Freezing one spin at a time: a lower bound for a C₁₁H₁₁ anion with one pentagon in the Hubbard model

The neutral parent is C₁₁H₁₁, with the SMILES [CH2]C(C=CC=C)=C1C=CC=C1. Its 11 carbons, numbered in that order, have one π orbital each, and the 11 bonds are 1–2–3–4–5–6, 7–8–9–10–11, 2–7 and 7–11. The Hamiltonian is H = −t Σ hᵢⱼ + U Σ nᵢ↑nᵢ↓, where hᵢⱼ = Σσ (c†ᵢσ cⱼσ + h.c.) hops along a bond. Here t = 1 and U = 3, so energies are in units of t.

We bound E₀, the lowest energy of this finite lattice model with 12 π electrons, from below using only 11×11 matrices.

Bounds are rounded outwards (lower ones down, upper ones up), unless marked “about”. Gaps and percentages come from the printed numbers.

The Hückel levels are −2.240, −1.754, −1.345, −0.618 (twice), −0.354, 0.451, 1.114, 1.618 (twice) and 2.128, so 12 free electrons close a shell below a gap of 0.805. Minimizing the one-body part and the interaction separately gives about −10.86. From above, the best determinant found, which breaks spin symmetry with |n↑ − n↓| up to 0.78, gives −4.489 and a Lanczos vector of spin 0 over 213,444 determinants gives E₀ ≤ −5.758, a correlation energy of 1.269.

Every multiplet has a state with six electrons of each spin. Write H = H↑ + H↓, where H↑ has the up spins' one-body terms and half of the interaction. The down electrons don't move in H↑ (a Falicov–Kimball model), so its minimum is found by freezing them on six atoms, raising those by 1.5, and filling the lowest six levels. H↓ has the same minimum. There are 462 patterns, in 280 symmetry classes, and all were bounded in interval arithmetic in 0.02 s. These are the lowest eight and the highest two. A bond is cut if just one of its ends holds a frozen electron.

frozen on | equivalent patterns | bonds cut | moving electrons there | energy ≥
{2, 4, 5, 6, 8, 10} | 2 | 8 | 2.02 | −3.1319
{2, 4, 6, 7, 8, 10} | 2 | 9 | 2.00 | −3.1282
{2, 4, 5, 6, 8, 11} | 1 | 8 | 2.03 | −3.1140
{1, 2, 3, 5, 7, 9} | 2 | 7 | 2.00 | −3.1067
{2, 4, 6, 8, 9, 11} | 2 | 10 | 2.04 | −3.0966
{2, 4, 6, 7, 8, 11} | 1 | 7 | 2.01 | −3.0910
{2, 4, 6, 8, 9, 10} | 2 | 8 | 2.02 | −3.0873
{2, 3, 4, 5, 8, 10} | 2 | 7 | 2.03 | −3.0804
{4, 7, 8, 9, 10, 11} | 1 | 3 | 2.02 | −2.2877
{1, 7, 8, 9, 10, 11} | 1 | 2 | 2.45 | −2.2238

With {2, 4, 5, 6, 8, 10} frozen, the filled levels are −1.755, −1.066, −0.530, −0.290, 0.174 and 0.335, and the next is 1.641. Before rounding, the filled levels add up to the table's first energy, so E₀ ≥ 2×(−3.1319) = −6.2638. That closes 90% of the distance from −10.86 to the upper bound and leaves 40% of the correlation energy.

Nothing yet makes the frozen and the moving electrons share one density, as the two spins do at Sᶻ = 0 in any multiplet. Adding Σ wᵢ(nᵢ↑ − nᵢ↓) to H↑ and subtracting it from H↓ leaves H unchanged, and keeps the halves mirror images. A moving electron now pays wᵢ and a frozen one −wᵢ. The table gives mean densities per spin and atom for the pattern above, each rounded on its own, and tuned values of w, with w₁ = 0.

equivalent atoms | frozen | moving | trial state | w
1 | 0 | 0.87 | 0.53 | 0
2 | 1 | 0.28 | 0.52 | −0.13
3 | 0 | 0.79 | 0.50 | −0.09
4 | 1 | 0.28 | 0.51 | −0.09
5 | 1 | 0.52 | 0.50 | −0.11
6 | 1 | 0.33 | 0.50 | −0.04
7 | 0 | 0.75 | 0.59 | −0.12
8, 11 | 1/2 | 0.54 | 0.59 | −0.09
9, 10 | 1/2 | 0.54 | 0.59 | −0.1

lowest patterns now | bonds cut | filled levels' sum ≥ | Σw over the pattern | energy ≥
{1, 3, 5, 7, 9, 10} | 10 | −3.6026 | −0.52 | −3.0826
{1, 2, 3, 5, 8, 11} | 8 | −3.5906 | −0.51 | −3.0806
{1, 3, 5, 7, 8, 10} | 10 | −3.5898 | −0.51 | −3.0798
{1, 3, 5, 6, 7, 9} | 9 | −3.5385 | −0.46 | −3.0785
{1, 2, 3, 5, 7, 9} | 7 | −3.6280 | −0.55 | −3.0780
{1, 2, 3, 5, 8, 10} | 8 | −3.5974 | −0.52 | −3.0774

So E₀ ≥ 2×(−3.0826) = −6.1652, and the gap shrinks by 19%, to 32% of the correlation energy. For other U and electron numbers N the same steps give:

U | N | a lowest pattern at w = 0 | bonds cut | E₀ ≥ | with tuned w | E₀ ≤ (determinant)
−4 | 12 | {1, 3, 5, 7, 8, 10} | 10 | −31.067 | −31.006 | −28.817
0.5 | 12 | {2, 3, 4, 5, 6, 9} | 4 | −12.348 | −12.293 | −12.210
2 | 12 | {2, 4, 5, 6, 8, 10} | 8 | −8.426 | −8.341 | −7.326
4 | 12 | {2, 4, 6, 7, 8, 10} | 9 | −4.365 | −4.234 | −2.091
8 | 12 | {1, 2, 3, 5, 7, 9} | 7 | 1.618 | 1.857 | 4.239
16 | 12 | {1, 2, 3, 5, 7, 9} | 7 | 10.966 | 11.226 | 13.250
3 | 10 | {1, 3, 4, 6, 7} | 7 | −9.055 | −8.783 | −6.988
3 | 14 | {2, 5, 7, 8, 9, 10, 11} | 4 | −1.568 | −1.027 | 0.386